Temple's inequality by Wick ordering in three dimensions

(a) A particle in three dimensions has H = −∇² + V with V = x⁴/4 + x²y²/5 + x²z²/2 + y⁴/10 + 2z⁴ + 4y² + z² (ħ²/2m = 1). E₀ is its lowest energy. Enclose E₀ from the mean and variance of H in a Gaussian.
(b) As in (a), with V = x⁴/4 + x²y²/2 + x²z²/2 + y⁴/10 + 2z⁴ + 4y² + z².
(c) As in (a), with V = x⁴/4 + 2x²y² + x²z²/2 + y⁴/10 + 2z⁴ + 4y² + z².

Bounds are rounded outwards (lower ones down, upper ones up), and energy variances are rounded up. Gaps and percentages come from the rounded numbers as printed.

(a) The ground state is unchanged by every reversal of coordinates that keeps V; let E₁ be the next such level. With V₀ = x² + 4y² + 4z²,
  V − V₀ = (1/4)(x² + 2y²/5 + z² − 2)² + (3/50)(y² − 5z²/3 − 5/6)² + (19/12)(z² − 13/19)² + y²/2 − 271/152
V₀'s first such excited state is the one that grows as x² times its Gaussian, at 1 + 2 + 2 + 2 + 2 = 9, so E₁ ≥ 9 − 271/152 > 36/5 = ρ. If E₁ ≥ ρ, then (H − E₀)(H − ρ) ≥ 0, so a state of mean energy η < ρ and variance σ² gives Temple's bounds η − σ²/(ρ − η) ≤ E₀ ≤ η.

If a Gaussian φ² gives x the variance α, the Wick powers :x²: = x² − α, :x³: = x³ − 3αx and :x⁴: = x⁴ − 6αx² + 3α² are orthogonal, with ⟨(:xⁿ:)²⟩ = n!αⁿ. Mixed powers are their products. In them, the constant term of Hφ/φ is η and the rest gives σ².

Take φ = e^(−x²/2 − y² − z²), with variances (1/2, 1/4, 1/4). Then
  Hφ/φ = x⁴/4 + x²y²/5 + x²z²/2 + y⁴/10 + 2z⁴ − x² − 3z² + 5
    = (1/4):x⁴: + (1/5):x²y²: + (1/2):x²z²: + (1/10):y⁴: + 2:z⁴: − (3/40):x²: + (1/4):y²: + (1/4):z²: + 707/160
  σ² = (1/4)²(3/2) + (1/5)²(1/16) + (1/2)²(1/16) + (1/10)²(3/32) + 2²(3/32) + (3/40)²(1/2) + (1/4)²(1/8) + (1/4)²(1/8) ≤ 0.507
with 74% of that from :z⁴:. So η = 707/160 and E₀ ≥ 707/160 − 0.507/(36/5 − 707/160) > 4.236.

So 4.236 ≤ E₀ ≤ 4.419, a gap of 4.2% of the zero-point energy. Numerically (uncertified) E₀ ≈ 4.3897. On the same scale the lower bound misses it by 3.5%, and the upper by 0.67%.

(b) With V₀ = x² + 4y² + 9z²/4,
  V − V₀ = (1/4)(x² + z² − 2)² + y⁴/10 + (7/4)(z² − 1/14)² + x²y²/2 − 113/112
V₀'s first such excited state is the one that grows as x² times its Gaussian, at 1 + 2 + 3/2 + 2 + 2 = 17/2, so E₁ ≥ 17/2 − 113/112 > 37/5 = ρ.

Take φ = e^(−x²/2 − y² − z²), with variances (1/2, 1/4, 1/4). Then
  Hφ/φ = x⁴/4 + x²y²/2 + x²z²/2 + y⁴/10 + 2z⁴ − x² − 3z² + 5
    = (1/4):x⁴: + (1/2):x²y²: + (1/2):x²z²: + (1/10):y⁴: + 2:z⁴: + (2/5):y²: + (1/4):z²: + 713/160
  σ² = (1/4)²(3/2) + (1/2)²(1/16) + (1/2)²(1/16) + (1/10)²(3/32) + 2²(3/32) + (2/5)²(1/8) + (1/4)²(1/8) ≤ 0.529
with 71% of that from :z⁴:. So η = 713/160 and E₀ ≥ 713/160 − 0.529/(37/5 − 713/160) > 4.276.

So 4.276 ≤ E₀ ≤ 4.457, a gap of 4.1% of the zero-point energy. Numerically (uncertified) E₀ ≈ 4.4267. On the same scale the lower bound misses it by 3.4%, and the upper by 0.68%.

(c) With V₀ = x² + 4y² + 9z²/4,
  V − V₀ = (1/4)(x² + z² − 2)² + y⁴/10 + (7/4)(z² − 1/14)² + 2x²y² − 113/112
V₀'s first such excited state is the one that grows as x² times its Gaussian, at 1 + 2 + 3/2 + 2 + 2 = 17/2, so E₁ ≥ 17/2 − 113/112 > 37/5 = ρ.

Take φ = e^(−x²/2 − y² − z²), with variances (1/2, 1/4, 1/4). Then
  Hφ/φ = x⁴/4 + 2x²y² + x²z²/2 + y⁴/10 + 2z⁴ − x² − 3z² + 5
    = (1/4):x⁴: + 2:x²y²: + (1/2):x²z²: + (1/10):y⁴: + 2:z⁴: + (3/8):x²: + (23/20):y²: + (1/4):z²: + 743/160
  σ² = (1/4)²(3/2) + 2²(1/16) + (1/2)²(1/16) + (1/10)²(3/32) + 2²(3/32) + (3/8)²(1/2) + (23/20)²(1/8) + (1/4)²(1/8) ≤ 0.979
with 38% of that from :z⁴:. So η = 743/160 and E₀ ≥ 743/160 − 0.979/(37/5 − 743/160) > 4.288.

Take φ = e^(−5x²/8 − 9y²/8 − 9z²/8), with variances (2/5, 2/9, 2/9). Then
  Hφ/φ = x⁴/4 + 2x²y² + x²z²/2 + y⁴/10 + 2z⁴ − 25x²/16 − 17y²/16 − 65z²/16 + 23/4
    = (1/4):x⁴: + 2:x²y²: + (1/2):x²z²: + (1/10):y⁴: + 2:z⁴: − (293/720):x²: − (31/240):y²: − (287/240):z²: + 8351/1800
  σ² = (1/4)²(384/625) + 2²(64/2025) + (1/2)²(64/2025) + (1/10)²(128/2187) + 2²(128/2187) + (293/720)²(8/25) + (31/240)²(8/81) + (287/240)²(8/81) ≤ 0.604
with 39% of that from :z⁴:. So η = 8351/1800 and E₀ ≥ 8351/1800 − 0.604/(37/5 − 8351/1800) > 4.420.

So 4.420 ≤ E₀ ≤ 4.640, a gap of 4.8% of the zero-point energy. Numerically (uncertified) E₀ ≈ 4.5853. On the same scale the lower bounds 4.288 and 4.420 miss it by 6.5% and 3.6%, and the upper bounds 4.644 and 4.640 by 1.3% and 1.2%.